Bose–Bose mixture on the body-centred cubic lattice at filling 1/2 + 1/2

Each site of the infinite body-centred cubic lattice holds any number of bosons a and b, with n = n_a + n_b. A site has 8 neighbours.
H = −Σ_⟨ij⟩ K_ij + Σ u_i, with K_ij = a_i†a_j + b_i†b_j + h.c. and u = 20n_a(n_a − 1) + 20n_b(n_b − 1) + 10n_a n_b.
Bound e, the lowest energy per site at mean density ⟨n_a⟩ = 1/2 and ⟨n_b⟩ = 1/2.

Bounds and percentage ranges are rounded outwards (lower ends down, upper ends up). Gaps and other percentages come from the printed numbers.

Anderson's bound writes H as a sum of overlapping cluster Hamiltonians h, each at least its lowest level. Single bonds need no chemical potential here. Each h conserves N = Σ n, so small N can be diagonalized (levels at or near the minimum are rounded down, to certified floors). For the tail of large N, h is bounded by a sum of one-site floors, since ±K_ij ≤ n_i + n_j, and minimizing over the composition gives u ≥ (25/2)n² − 20n.
A bond has h = −K₁₂ + (1/8)(u₁ + u₂). On |a, b⟩, |ab, 0⟩ (symmetrized) it is [0, −2; −2, 5/4]. For N = 0…4 the lowest levels, with their (N_a, N_b), are 0, −1 (1, 0), −1.4704 (1, 1), −0.474 (2, 1), 1.09 (2, 2). For whole n the floor is 1.5625n² − 3.5n ≥ 5n − 11.4375 on each end, so h ≥ 5N − 22.875, which is at least 2.125 from N = 5 on. So e ≥ 4 × (−1.4704) ≥ −5.882.

Trial states bound e from above. The best Gutzwiller product of one-site states that was found has probabilities P(0), P(1), … ≈ 0.192, 0.622, 0.181, 0.005, <0.001, … with |⟨a⟩| = 0.58 and |⟨b⟩| = 0.58. From its unrounded amplitudes, on-site energy 2.614 and hopping −5.318 give e ≤ −2.704. Products of clusters of 2 sites, holding 1/8 of the bonds, give −2.722. Those of 3 sites, holding 1/6 of the bonds, give −2.728.

In the table, a cluster's bonds first have equal weights within a class, each with its share of its ends. Then each u, n_a, n_b and bond gets its own weight. The chemical potential is optimized for every entry. Sectors up to the listed N are certified one by one, on symmetric states, which hold the lowest level by Perron–Frobenius. Gaps from the reweighted bounds to −2.728 are relative to T = 5.33, the size of the hopping energy in the cluster product.
clusters | sites | N ≤ | states in the largest sector | e ≥ (equal) | e ≥ (reweighted) | gap | seconds
bonds | 2 | 18 | 50 | −5.882 | −5.882 | 59% | 0.4
pairs of adjacent bonds | 3 | 8 | 117 | −4.429 | −4.399 | 31% | 0.3
4-rings | 4, 4 | 10 | 428 | −4.191 | −4.191 | 27% | 1

For the 4-rings, leaving the weights of n, of u or of the bonds unoptimized gives −4.191, −4.191 or −4.191. With all weights free, also making equivalent sites agree on every P(n) up to n = 4 adds nothing visible. Thus −4.191 ≤ e ≤ −2.728, and the Gutzwiller bound is too high by 0.45% to 28% of T.

With the hopping scaled by s, using reweighted 4-rings:
s | e ≥ | Gutzwiller e ≤
1/4 | −0.328 | 0.000
1/2 | −1.289 | −0.432
3/4 | −2.646 | −1.453
5/4 | −5.839 | −4.095
3/2 | −7.552 | −5.589
2 | −11.108 | −8.794
As e is concave in s, the true hopping energy at s = 1 is at least (−11.108 + 2.728)/1 = −8.38 and at most (−2.728 + 0.328)/0.75 = −3.2.